Energy bounds for the spin-1 Heisenberg chain with bonds from the substitution A → AB, B → AABA

An infinite chain has spins Sₙ of length 1 (ħ = 1). A bond of type A adds 0.75 Sₙ·Sₙ₊₁ to H, and one of type B adds Sₙ·Sₙ₊₁. Each site adds 0.5 (Sᶻₙ)². The letters are those of the infinite word that A → AB, B → AABA generates. Bound the ground-state energy per site, e.

Bounds are rounded outwards (lower ones down, upper ones up). Gaps come from the printed bounds.

The word begins ABAABAABABAABAABABAABAAB. The letter counts transform by [[1, 3], [1, 1]], with leading eigenvalue 1 + √3, so A and B have frequencies (3 − √3)/2 and (−1 + √3)/2. Counting longer words in the substituted ones gives theirs likewise. Share each term equally among the windows of three spins that hold it. H is the sum of the windows' operators, so e is at least the mean of their lowest levels.

bonds | frequency | operator | lowest level
AA | 2 − √3 | 0.375 S₁·S₂ + 0.375 S₂·S₃ + (1/6) (Sᶻ₁)² + (1/6) (Sᶻ₂)² + (1/6) (Sᶻ₃)² | −0.8972
AB | (−1 + √3)/2 | 0.375 S₁·S₂ + 0.5 S₂·S₃ + (1/6) (Sᶻ₁)² + (1/6) (Sᶻ₂)² + (1/6) (Sᶻ₃)² | −1.0908
BA | (−1 + √3)/2 | 0.5 S₁·S₂ + 0.375 S₂·S₃ + (1/6) (Sᶻ₁)² + (1/6) (Sᶻ₂)² + (1/6) (Sᶻ₃)² | −1.0908

So e ≥ −1.0390.

On four spins equal shares give −1.0137. Shares may depend on the word, if they still add up along the chain. These optimized and rounded ones do better:

bonds | frequency | operator | lowest level
AAB | 2 − √3 | 0.15 S₁·S₂ + 0.6 S₂·S₃ + 0.5 S₃·S₄ − 0.1 (Sᶻ₁)² + 0.25 (Sᶻ₂)² + 0.5 (Sᶻ₃)² + 0.1 (Sᶻ₄)² | −1.4297
ABA | (−1 + √3)/2 | 0 | 0
BAA | 2 − √3 | 0.5 S₁·S₂ + 0.6 S₂·S₃ + 0.15 S₃·S₄ + 0.1 (Sᶻ₁)² + 0.5 (Sᶻ₂)² + 0.25 (Sᶻ₃)² − 0.1 (Sᶻ₄)² | −1.4297
BAB | (−5 + 3√3)/2 | 0.5 S₁·S₂ + 0.75 S₂·S₃ + 0.5 S₃·S₄ + 0.1 (Sᶻ₁)² + 0.4 (Sᶻ₂)² + 0.4 (Sᶻ₃)² + 0.1 (Sᶻ₄)² | −2.0428

So e ≥ −0.9666.

From above, cut the chain into blocks in symmetrized ground states, so that cut bonds average to zero. For example, open blocks have ground energies −0.943 for A, −1.414 for B, −2.793 for AAB, −2.692 for ABA and −3.218 for BAB. Optimized cuts give e ≤ −0.580 for blocks of up to 2 spins, −0.726 for 4, −0.773 for 6, −0.803 for 8 and −0.817 for 10. With up to six, the main blocks are BAABA (51% of the spins), ABAAB (29%) and BAB (20%). After 7 substitutions A and B become blocks of 896 and 1552 spins that tile the chain with the frequencies of A and B. On them, matrix-product states of bond dimension 16 have energies of at most −793.35 and −1375.37, so the mean energy over the mean length gives e ≤ −0.885.

In the optimized lower bounds below, each window may pass to the next any operator on their common spins, which can beat the shares printed above. A gap is the distance to −0.885, as a fraction of that bound's depth below the infinite-temperature energy of 1/3.

spins | words | equal shares | gap | optimized | gap | time
3 | 3 | −1.0390 | 13% | −0.990 | 8.6% | 0.3 s
4 | 4 | −1.0137 | 11% | −0.966 | 6.6% | 0.9 s
5 | 5 | −0.970 | 7.0% | −0.926 | 3.4% | 7 s

Hence −0.926 ≤ e ≤ −0.885. The lower bound comes from the optimized windows of five spins in this table, by a separate certificate that is not printed.